Weighted cluster bounds for the Hubbard model on the square lattice with flux π at n = 2/3

Spin-½ electrons move on an infinite two-dimensional lattice with sites A and B in each cell. Each cell's bonds, with the far end's cell offset in brackets, are of two types:
  α: A–B, B–A(1,0), with t = 1
  β: A–A(0,1), with t = 1; B–B(0,1), with t = −1
Each site has four bonds.

  H = −Σ_bonds t T_ij + Σ_sites U d_i,

with T_ij = Σ_σ (c†_iσ c_jσ + h.c.), n_i = n_i↑ + n_i↓ and d_i = n_i↑ n_i↓. Here U = 2. There are n = 2/3 electrons per site, or 4/3 per cell, and e is the ground-state energy per site. How well do clusters of 2 to 8 sites, and stars, bound e from below?

Bounds are rounded outwards (lower ones down, upper ones up), and levels are rounded down unless marked “about”. Unless stated otherwise, gaps and percentages come from the printed numbers.

Single bonds. Sharing each site's terms equally among its bonds writes H − μ Σ n_i, with μ = −3.1, as a sum of two-site operators h.
  α, 2 per cell: h = −T_12 + 0.5(d_1 + d_2) + 0.775(n_1 + n_2). Its covalent and even ionic singlets form [[1.55, −2], [−2, 2.05]]. With N = 0 to 4 electrons the lowest levels are 0, −0.225, 1.8 − 0.25√65 ≥ −0.2156, 1.825 and 4.1.
  β, 2 per cell: the same h as α.
A cell has ⟨Σ n_i⟩ = 4/3, so e ≥ [2 × (−0.225) + 2 × (−0.225) − 3.1 × 4/3]/2 ≥ −2.5167.

Stars. Give each site its own terms and half of each of its bonds. Its neighbours then enter through a single orbital 2, with hopping ½√(Σt²).
  Σt² = 4 × 1², so h = −T_12 + 2 d_1, with lowest levels 0, −1, −1.7093, 1 − √2 ≥ −0.4143 and 2 for N = 0 to 4.
So e ≥ 2 × (−1.7093)/2 = −1.7093.

Upper bounds come from trial states. Uncorrelated sites, filled at random so as to minimize just the on-site terms, have energy 0. A Hartree–Fock state with no appreciable local spins and about equal densities on all sites gives e ≤ −1.2745. Separate strips holding 7/8 of the bonds, in matrix-product states of bond dimension 50, give e ≤ −1.1558. A gap is the distance from a lower bound to −1.2745, relative to the energy 1.2745 gained over the uncorrelated sites.

Anderson's clusters. Averaging a ground state over the lattice's symmetries keeps its energy and gives equivalent terms equal means. All sites are equivalent. Symmetries may change signs of c, so within a type a hopping on a bond of opposite t counts with a minus sign. So if a cluster operator h has the same total coefficient, for each type of term, as one cell of H − μ Σ n_i, then 2e − (4/3)μ = ⟨h⟩, which is at least the lowest level λ of h over all sectors of particle number and Sᶻ. Each bound has its own best μ, and a cluster's means refer to a mixture of the lowest states of h with the right density. The table gives the lower bound on e when each total is shared equally, and when the shares are optimized. Sites are named by position, so B10 is site B of cell (1,0).
row | sites | shape | bonds | largest sector | equal weights | optimized | gap | seconds
(a) | A00 B00 A01 | path | 1α 1β | 9 | −2.6033 | −2.4678 | 94% | <0.1
(b) | A00 B00 A01 B01 | 4-ring | 2α 2β | 36 | −1.7372 | −1.7372 | 36% | <0.1
(c) | A00 B00 B01 A10 | star | 2α 1β | 36 | −2.2542 | −2.0816 | 63% | <0.1
(d) | A00 B00 A01 B01 A02 | 4-ring, one dangling site | 2α 3β | 100 | −1.9653 | −1.7339 | 36% | 0.2
(e) | B00 A01 B01 B02 A11 | star | 2α 2β | 100 | −1.8337 | −1.7055 | 34% | 0.2
(f) | A00 B00 A01 B01 A02 B02 | two 4-rings | 3α 4β | 400 | −1.7324 | −1.6588 | 30% | 0.4
(g) | A00 B00 A01 B01 B02 A11 | 4-ring, two dangling sites | 3α 3β | 400 | −2.0324 | −1.7021 | 34% | 0.6
(h) | A00 B00 A01 B01 A02 B02 A11 | two 4-rings, one dangling site | 4α 4β | 1225 | −1.8198 | −1.6503 | 29% | 1
(i) | A00 B00 A01 B01 A02 B02 A10 A11 | three 4-rings | 5α 5β | 4900 | −1.7118 | −1.6262 | 28% | 23
(j) | B00 A01 B01 A02 B02 B03 A11 A12 | two 4-rings, two dangling sites | 4α 5β | 4900 | −1.8418 | −1.6233 | 27% | 3
With equal weights (d), (e), (g), (h) and (j) each lose to some smaller cluster. Optimized, (e) with 5 sites beats every equal-weight row. At equal size, optimized (e) beats (d) and (j) beats (i) despite having fewer bonds.

Number the sites as listed, from 1. Row (a) has bonds α 12, β 13. Its optimized weights, at μ = −0.36, round to
  h = −2 T_12 − 2 T_13 + 2.6 d_1 + 0.7 d_2 + 0.7 d_3 + 1.18 n_1 − 0.23 n_2 − 0.23 n_3.
With 0, 1, 2, … electrons the lowest levels are about 0.00, −2.44, −4.455, −4.451, −4.10, 0.04, 5.44. The proved minimum gives e ≥ [−4.4555 − 0.36 × 4/3]/2 ≥ −2.4678.

Row (e) has bonds α 23 35, β 13 34. Its optimized weights, at μ = −0.16, round to
  h = −2(T_23 + T_35)/2 + 2(T_13 + T_34)/2 + 0.23(d_1 + d_4)/2 + 0.23(d_2 + d_5)/2 + 3.54 d_3 − 0.04(n_1 + n_4)/2 − 0.04(n_2 + n_5)/2 + 0.4 n_3.
The levels are about 0.00, −1.82, −3.195, −3.197, −3.199, −3.198, −3.11, −3.03, −2.94, −0.15, 4.64. The proved minimum gives e ≥ [−3.1988 − 0.16 × 4/3]/2 ≥ −1.7061. A separate certificate, not shown, has less rounded coefficients, and its own minimum over all particle numbers gives −1.7055.

Row (f) has bonds α 12 34 56, β 13 24 35 46. Its optimized weights, at μ = −1.74, round to
  h = −1.16(T_12 + T_56)/2 − 0.84 T_34 − (T_13 + T_35)/2 + (T_24 + T_46)/2 + 0.85(d_1 + d_5)/2 + 0.85(d_2 + d_6)/2 + 1.15 d_3 + 1.15 d_4 + 0.93(n_1 + n_5)/2 + 0.93(n_2 + n_6)/2 + 0.81 n_3 + 0.81 n_4.
The levels are about 0.00, −0.38, −0.74, −0.986, −1.000, −0.975, −0.87, 0.42, 1.80, 3.56, 5.40, 7.97, 10.96. The proved minimum gives e ≥ [−0.9997 − 1.74 × 4/3]/2 ≥ −1.6599. A separate certificate with less rounded coefficients gives −1.6588.

Row (j) has bonds α 23 37 45 58, β 13 24 35 56 78. In its certificate, at μ = −1.21, h is the sum over rows of the coefficient times the average of the operators.
operators | equal share | mean at equal shares (uncertified) | optimized coefficient, rounded
T_ij on β bonds, total −2:
  −T_13, −T_56 | 2/5 | 0.95 | −0.43
  T_24, T_78 | 2/5 | 1.11 | −0.75
  −T_35 | 1/5 | 0.75 | −0.82
d_i, total 4:
  d_1, d_6 | 1/4 | 0.01 | 0.02
  d_2, d_4, d_7, d_8 | 1/2 | 0.10 | 1.39
  d_3, d_5 | 1/4 | 0.19 | 2.59
n_i, total 2.42:
  n_1, n_6 | 1/4 | 0.25 | −0.01
  n_2, n_4, n_7, n_8 | 1/2 | 0.75 | 1.13
  n_3, n_5 | 1/4 | 0.92 | 1.3
The terms that leave no choice add −2(T_23 + T_37 + T_45 + T_58)/4.
The levels are about 0.00, −0.63, −1.04, −1.36, −1.628, −1.634, −1.636, −1.624, −1.54, −1.45, −1.35, −0.48, 0.46, 1.87, 3.36, 5.87, 8.84. The proved minimum gives e ≥ [−1.6356 − 1.21 × 4/3]/2 ≥ −1.6245. A separate certificate with less rounded coefficients gives −1.6233. Equal weights let ⟨n_3⟩ exceed ⟨n_1⟩ by 0.67, and the optimum brings both to about 0.67.

Reweighting (j) gains 0.2185, or 39% of its gap at equal weights. By the unrounded bounds of separate runs, reweighting only n_i gives 60% of that gain, only d_i gives 49% and only T_ij gives 22%. Reweighting all but n_i gives 76%, all but d_i gives 89% and all but T_ij gives 65%.

The gap 0.3488 of (j) splits among the terms of H by the difference of their uncertified means (each T as on the first bond of its type):
term | coefficient per site | mean in the bound | in the best trial state | part of the gap
T_ij on α bonds | −1 | 0.899 | 0.748 | 0.151
T_ij on β bonds | −1 | 0.882 | 0.748 | 0.134
d_i | 2 | 0.079 | 0.111 | 0.064

Result: −1.6233 ≤ e ≤ −1.2745, a gap of 27%. The lower bound comes from the separate certificate for row (j).